Interstitial ordering on the pyrochlore lattice, with V₁, W₁ and W₂

The infinite pyrochlore lattice has sites (0,0,0), (1,1,0), (1,0,1), (0,1,1), repeated with periods (2,2,0), (2,0,2) and (0,2,2), with metric R² = x² + y² + z². Each site has an occupation n = 0 or 1, and H = Σ V nᵢnⱼ + Σ W nᵢnⱼnₖ, counting each pair once, with couplings labelled by symmetry class. The particles model guest atoms in the octahedral sites of a spinel framework, ignoring any lower symmetry of the host. W₁ acts on every image of the equilateral triangle (0,0,0), (1,1,0), (1,0,1) (2 per site). W₂ acts on every image of the triangle (−1,−1,0), (0,0,0), (1,0,1) (6 per site).

class | R² | example | pairs per site
1 | 2 | (0,0,0) to (1,1,0) | 3

Bound the least energy per site E₀ at each filling θ from 0 to 1, for (V₁, W₁, W₂) = (8, 1, −1), (6, −3, 2), (5, −1, −1), (−3, 1, 1) and (8, −3, −2).

With spatial averages θ = ⟨n⟩, P = ⟨nᵢnⱼ⟩ and T = ⟨nᵢnⱼnₖ⟩, the energy per site is E = 3V₁P₁ + 2W₁T₁ + 6W₂T₂. An inequality that holds in every state of a small cluster can be averaged over all the cluster's symmetry images. That makes it a linear constraint on these moments in any configuration, periodic or not. Below, a, b, c, … are the values on a cluster's sites, in order, and brackets give the classes of their pairs. Coexisting domains of two structures attain the chord between their points (θ, E). Kanamori's method proves a chord to be E₀ by writing E minus the chord as a sum of nonnegative terms.

For (8, 1, −1), E = 24P₁ + 2T₁ − 6T₂. A search of periodic cells suggests these structures, with moments (θ, P₁, T₁, T₂):
I: the empty lattice; (0, 0, 0, 0); E = 0
II: particles only where x − y + z ≡ 2 mod 4 (4-site cell); (1/4, 0, 0, 0); E = 0
III: particles only where 2x + y ≡ 0, 1 mod 4 (8-site cell); (1/2, 1/6, 0, 1/12); E = 7/2
IV: vacancies only at (0,0,0), (3,2,1), (1,3,2), (2,1,3), with periods (4,0,0), (0,4,0), (0,0,4) (16-site cell); (3/4, 1/2, 1/4, 3/8); E = 41/4
V: the full lattice; (1, 1, 1, 1); E = 20

On the equilateral triangle a (0,0,0), b (1,1,0), c (1,0,1) [all pairs in class 1; abc in T₁], ⟨ab(1−c) + ac(1−b) + bc(1−a)⟩ = 3P₁ − 3T₁, so L₁ = P₁ − T₁ ≥ 0.
On the tetrahedron a (−1,−1,0), b (0,0,0), c (1,0,1), d (0,1,1) [ab in class 1; abc, abd in T₂; bcd in T₁], L₂ = ⟨ab(1−c)(1−d) + bcd(1−a)⟩ = P₁ + T₁ − 2T₂ ≥ 0.
Chord I–II is exact, as E = L₁ + 3L₂ + 20P₁ ≥ 0.
On the regular tetrahedron a (0,0,0), b (1,1,0), c (1,0,1), d (0,1,1), add these lines, whose means follow the arrows:
  −4(a + b + c + d) → −16θ
  4(ab + ac + ad + bc + bd + cd) → 24P₁
  −3(abc + abd + acd + bcd) → −12T₁
Over 2⁴ states the least sum is −4, so L₃ = 1 − 4θ + 6P₁ − 3T₁ ≥ 0.
Chord II–III is exact, as E − (14θ − 7/2) = 3L₂ + (7/2)L₃ + (19/2)T₁ ≥ 0.
On the sites of L₁, L₄ = ⟨(1−a)(1−b)(1−c)⟩ = 1 − 3θ + 3P₁ − T₁ ≥ 0.
On the regular tetrahedron a (0,0,0), b (1,1,0), c (1,0,1), d (0,1,1) [all pairs in class 1], the integer N = a+b+c+d has ⟨N⟩ = 4θ and ⟨N²⟩ = 4θ + 12P₁, so (N−2)(N−3) ≥ 0 gives L₅ = 3 − 8θ + 6P₁ ≥ 0.
Chord III–IV is exact, as E − (27θ − 10) = 3L₂ + L₄ + 3L₅ ≥ 0.
On (0,0,0), (1,1,0) [in class 1], L₆ = ⟨(1−a)(1−b)⟩ = 1 − 2θ + P₁ ≥ 0.
Chord IV–V is exact, as E − (39θ − 19) = 3L₂ + L₄ + 18L₆ ≥ 0.

So at chemical potential μ the ground state has θ = 1/4 for 0 < μ < 14, θ = 1/2 for 14 < μ < 27 and θ = 3/4 for 27 < μ < 39. A linear program at fixed θ also bounds E₀, starting from the range that the one-site moment leaves each term alone (Fréchet's inequalities). The table gives its bound at the θ of II, III and IV as larger clusters are admitted, and the worst gap there, relative to the 2 by which III beats a random arrangement with the same θ, which has E = 11/2.

θ | 1/4 | 1/2 | 3/4 | gap
each term alone (Fréchet) | −3/2 | −3 | 8 | 325%
plus L on ≤ 3 sites | −3/2 | 1 | 8 | 125%
plus L on ≤ 4 sites | 0 | 7/2 | 41/4 | 0

For (6, −3, 2), E = 18P₁ − 6T₁ + 12T₂. The candidates are:
I: θ = 0, E = 0
II: θ = 1/4, E = 0
VI: particles only where x ≡ 1 mod 2 (4-site cell); (1/2, 1/6, 0, 0); E = 3
VII: vacancies only where x + y + z ≡ 0 mod 4 (4-site cell); (3/4, 1/2, 1/4, 1/4); E = 21/2
V: θ = 1, E = 24

Chord I–II is exact, as E = 6L₁ + 12P₁ + 12T₂ ≥ 0.
Chord II–VI is exact, as E − (12θ − 3) = 3L₃ + 3T₁ + 12T₂ ≥ 0.
On the tetrahedron a (−1,−1,0), b (0,0,0), c (1,0,1), d (0,1,1) [ab, bc, bd in class 1; abc, abd in T₂; bcd in T₁], L₇ = ⟨abcd + b(1−a)(1−c)(1−d)⟩ = θ − 3P₁ + T₁ + 2T₂ ≥ 0.
Chord VI–VII is exact, as E − (30θ − 12) = 12L₄ + 6L₇ ≥ 0.
On (−1,−1,0), (0,0,0), (1,0,1) [ab, bc in class 1; abc in T₂], L₈ = ⟨b(1−a)(1−c)⟩ = θ − 2P₁ + T₂ ≥ 0.
Chord VII–V is exact, as E − (54θ − 30) = 6L₄ + 24L₆ + 12L₈ ≥ 0.
So θ = 1/4 for 0 < μ < 12, θ = 1/2 for 12 < μ < 30 and θ = 3/4 for 30 < μ < 54.

For (5, −1, −1), E = 15P₁ − 2T₁ − 6T₂. The candidates are:
I: θ = 0, E = 0
II: θ = 1/4, E = 0
III: θ = 1/2, E = 2
V: θ = 1, E = 7

Chord I–II is exact, as E = 5L₁ + 3L₂ + 7P₁ ≥ 0.
Chord II–III is exact, as E − (8θ − 2) = 3L₂ + 2L₃ + T₁ ≥ 0.
Chord III–V is exact, as E − (10θ − 3) = 3L₂ + L₃ + 2L₄ ≥ 0.
So θ = 1/4 for 0 < μ < 8 and θ = 1/2 for 8 < μ < 10. At θ = 1/4 the linear program's bound, with Fréchet's inequalities always kept, drops from 0 to −3/2 without L₂. No other single L matters there.

For (−3, 1, 1), E = −9P₁ + 2T₁ + 6T₂. The candidates are:
I: θ = 0, E = 0
VIII: particles only where 3x − z ≡ 0, 1, 7, 8 mod 10 (20-site cell); (2/5, 1/5, 1/5, 0); E = −7/5
VII: θ = 3/4, E = −5/2
V: θ = 1, E = −1

Chord I–VIII is exact, as E + (7/2)θ = 2L₇ + (3/2)L₈ + (1/2)T₂ ≥ 0.
On a (2,1,−1), b (0,0,0), c (1,1,0), d (2,2,0), e (1,0,1), f (0,1,1), add:
  2c − (b + e + f) → −θ
  be + bf + ef − ce − 2(ac + cd) → −2P₁
  acd − (bcf + bef) → −T₁
  abc + ace + cde + cdf → 4T₂
Over 2⁶ states the least sum is −1, so L₉ = 1 − θ − 2P₁ − T₁ + 4T₂ ≥ 0.
Chord VIII–VII is exact, as E − (−(22/7)θ − 1/7) = (15/7)L₇ + (8/7)L₈ + (1/7)L₉ ≥ 0.
On the sites of L₁, ⟨a(1−b)(1−c) + b(1−a)(1−c) + c(1−a)(1−b)⟩ = 3θ − 6P₁ + 3T₁, so L₁₀ = θ − 2P₁ + T₁ ≥ 0.
Chord VII–V is exact, as E − (6θ − 7) = 7L₆ + 6L₈ + 2L₁₀ ≥ 0.
So θ = 2/5 for −7/2 < μ < −22/7 and θ = 3/4 for −22/7 < μ < 6.

For (8, −3, −2), E = 24P₁ − 6T₁ − 12T₂. The candidates are:
I: θ = 0, E = 0
II: θ = 1/4, E = 0
V: θ = 1, E = 6

Chord I–II is exact, as E = 12L₁ + 6L₂ + 6P₁ ≥ 0.
Chord II–V is exact, as E − (8θ − 2) = 6L₁ + 6L₂ + 2L₃ ≥ 0.
So θ = 1/4 for 0 < μ < 8. At θ = 1/4 the linear program's bound drops from 0 to −3/4 without L₁ and −3 without L₂. No other single L matters there.

The searches whose results were kept took 1 s.